Free energy of the Ising antiferromagnet in a field on the medial bow-tie lattice with two types of bond

The infinite medial bow-tie lattice has sites A to E in each cell (x,y). With a bare letter meaning cell 0, the bonds of type 1 are the translates of A–B, A–C, A–D(0,−1), A–E(0,−1), B–C, B–D, C–E and D–E; those of type 2 are the translates of B–C(−1,0) and D–E(−1,0). Each site has a spin + or −, and δᵢⱼ is 1 for equal spins and 0 otherwise, while uᵢ is 1 for + and 0 for −. The Boltzmann weight has a factor (3/5)^δᵢⱼ for each bond of type 1, (1/6)^δᵢⱼ for each bond of type 2 and 4^uᵢ for each site. Up to a shift of the energy's zero, that is H = −ΣJσᵢσⱼ − hΣσᵢ with βJ₁ = −0.255, βJ₂ = −0.896 and βh = 0.693. Z sums these weights on a box of N sites with free boundaries. Bound p = lim (ln Z)/N, which is −βf per site.

Bounds are rounded outwards (lower ones down, upper ones up). Gaps and percentages come from the printed numbers.

Give the states +, − independent probabilities (3/4, 1/4) on A; (15/16, 1/16) on B and E; (1/5, 4/5) on C and D. By Gibbs–Bogoliubov, p is at least any state's entropy plus its mean log weight, here 0.406145 + 0.617500 ln(3/5) + 0.095000 ln(1/6) + 0.605000 ln 4, so p ≥ 0.7592.

Order the sites by y, then x, then letter, and write the weight as a product of one factor W per site, which depends on that site and on a few earlier ones, its shield. Summing over the last site turns its W into a number R(shield), and so on backwards, so each site multiplies Z by between min R and max R. Moving a positive factor from some sites in one W to their translates in another leaves p unchanged, and can make R more even. Each site is numbered 0, and its shield 1, 2, … is the first k of its list.
A: E(0,−1), D(0,−1), C(−1,0), E(−1,0), D(1,−1), E(1,−1), D(2,−1), E(2,−1), D(−1,0)
B: A, C(−1,0), E(−1,0), D(1,−1), E(1,−1), D(2,−1), E(2,−1), D(−1,0), D(3,−1)
C: B, A, E(−1,0), D(1,−1), E(1,−1), D(2,−1), E(2,−1), D(−1,0), D(3,−1)
D: B, E(−1,0), C, D(−1,0), D(1,−1), E(1,−1), D(2,−1), E(2,−1), D(−2,0)
E: D, C, D(1,−1), E(1,−1), D(−1,0), E(−1,0), D(2,−1), E(2,−1), D(3,−1)

With nothing moved, only the sites that interact with site 0 matter.
A: W = (3/5)^(δ₀₁ + δ₀₂) · 4^u₀, so R(++) = 36/25 + 1 = 61/25, R(+−) = R(−+) = 12/5 + 3/5 = 3, R(−−) = 4 + 9/25 = 109/25.
B: W = (3/5)^δ₀₁ · (1/6)^δ₀₂ · 4^u₀, so R(++) = 2/5 + 1 = 7/5, R(+−) = 12/5 + 1/6 = 77/30, R(−+) = 2/3 + 3/5 = 19/15, R(−−) = 4 + 1/10 = 41/10.
C: W = (3/5)^(δ₀₁ + δ₀₂) · 4^u₀, so R(++) = 36/25 + 1 = 61/25, R(+−) = R(−+) = 12/5 + 3/5 = 3, R(−−) = 4 + 9/25 = 109/25.
D: W = (3/5)^δ₀₁ · (1/6)^δ₀₂ · 4^u₀, so R(++) = 2/5 + 1 = 7/5, R(+−) = 12/5 + 1/6 = 77/30, R(−+) = 2/3 + 3/5 = 19/15, R(−−) = 4 + 1/10 = 41/10.
E: W = (3/5)^(δ₀₁ + δ₀₂) · 4^u₀, so R(++) = 36/25 + 1 = 61/25, R(+−) = R(−+) = 12/5 + 3/5 = 3, R(−−) = 4 + 9/25 = 109/25.
Hence 61/25 × 19/15 × 61/25 × 19/15 × 61/25 ≤ e^(5p) ≤ 109/25 × 41/10 × 109/25 × 41/10 × 109/25, and 0.629 ≤ p ≤ 1.448.

At k = 2, move factors from 1,2 of A to 0,1 of E; 1,2 of C to 0,1 of B; 2 of A to 0 of D; 1 of A to 0 of E; 1 of B to 0 of A; 2 of B to 0 of C; 1 of D to 0 of B; 2 of D to 0 of E and 2 of E to 0 of C.
A: W = (3/5)^(δ₀₁ + δ₀₂) · 4^u₀ · (11/12)^δ₁₂ · (17/13)^(u₁ + u₂) · (10/11)^u₀, so R(++) = 2.052 + 1.568 = 3.620, R(+−) = R(−+) = 2.853 + 0.785 = 3.638, R(−−) = 3.333 + 0.330 = 3.663.
B: W = (3/5)^δ₀₁ · (1/6)^δ₀₂ · 4^u₀ · (16/13)^δ₀₁ · (11/10)^u₁ · (9/4)^u₂ · (13/15)^u₀, so R(++) = 1.056 + 2.475 = 3.531, R(+−) = 2.816 + 0.183 = 2.999, R(−+) = 1.300 + 1.662 = 2.962, R(−−) = 3.467 + 0.123 = 3.590.
C: W = (3/5)^(δ₀₁ + δ₀₂) · 4^u₀ · (13/16)^δ₁₂ · (4/9)^u₀ · (11/13)^u₀, so R(++) = 0.440 + 0.813 = 1.253, R(+−) = R(−+) = 0.903 + 0.600 = 1.503, R(−−) = 1.222 + 0.293 = 1.515.
D: W = (3/5)^δ₀₁ · (1/6)^δ₀₂ · 4^u₀ · (13/17)^u₀ · (15/13)^u₁ · (21/10)^u₂, so R(++) = 0.741 + 2.423 = 3.164, R(+−) = 2.118 + 0.192 = 2.310, R(−+) = 1.071 + 1.260 = 2.331, R(−−) = 3.059 + 0.100 = 3.159.
E: W = (3/5)^(δ₀₁ + δ₀₂) · 4^u₀ · (12/11)^δ₀₁ · (13/17)^u₀ · (10/21)^u₀ · (13/11)^u₂, so R(++) = 0.676 + 1.182 = 1.858, R(+−) = 0.953 + 0.600 = 1.553, R(−+) = 1.0328 + 0.7736 ≈ 1.806, R(−−) = 1.4566 + 0.3927 ≈ 1.849.
Hence, rounding outwards, 3.619 × 2.961 × 1.252 × 2.309 × 1.553 ≤ e^(5p) ≤ 3.664 × 3.590 × 1.515 × 3.165 × 1.858, and 0.774 ≤ p ≤ 0.953.

Next, arbitrary moved factors are optimized for each side separately, the lower one by a local search. The upper bound is then the Markov entropy decomposition, which replaces the entropy per site by that of a site given its shield. Gaps are relative to Δ = p − 0.6193, the gain over uniformly random states, which is 0.264 at the midpoint of the best bounds.
k | shield states | p ≥ | p ≤ | gap/Δ | time
2 | 20 | 0.837 | 0.932 | 36% | 0.2 s
3 | 40 | 0.878 | 0.889 | 4.2% | 0.2 s
4 | 80 | 0.8796 | 0.8875 | 3.0% | 0.3 s
5 | 160 | 0.8822 | 0.8845 | 0.87% | 0.4 s
6 | 320 | 0.8826 | 0.8840 | 0.53% | 0.6 s
7 | 640 | 0.88302 | 0.88370 | 0.26% | 1 s
8 | 1,280 | 0.88322 | 0.88350 | 0.11% | 6 s
9 | 2,560 | 0.88324 | 0.88348 | 0.091% | 30 s

The Bethe approximation, 0.88230, lies 0.36% of Δ below the best lower bound. At k = 6, the upper bound is 1.448 with nothing moved, 0.9624 with one-site factors, 0.8866 with pairs, 0.8841 with triples and 0.8840 with four-site factors, as with all factors.

The local distribution that attains the k = 9 upper bound has, uncertified, ⟨δᵢⱼ⟩ = 0.414 on type 1, ⟨δᵢⱼ⟩ = 0.188 on type 2 and ⟨uᵢ⟩ = 0.600, against 0.386, 0.238 and 0.605 in the product state. With the weight 4^(uᵢ) changed to w^(uᵢ), w = 80/21 gives p ≤ 0.85430 and w = 21/5 gives p ≤ 0.91284. As p is convex in ln w, with slope ⟨uᵢ⟩, chords to p ≥ 0.88324 prove 0.593 ≤ ⟨uᵢ⟩ ≤ 0.607, averaged over sites.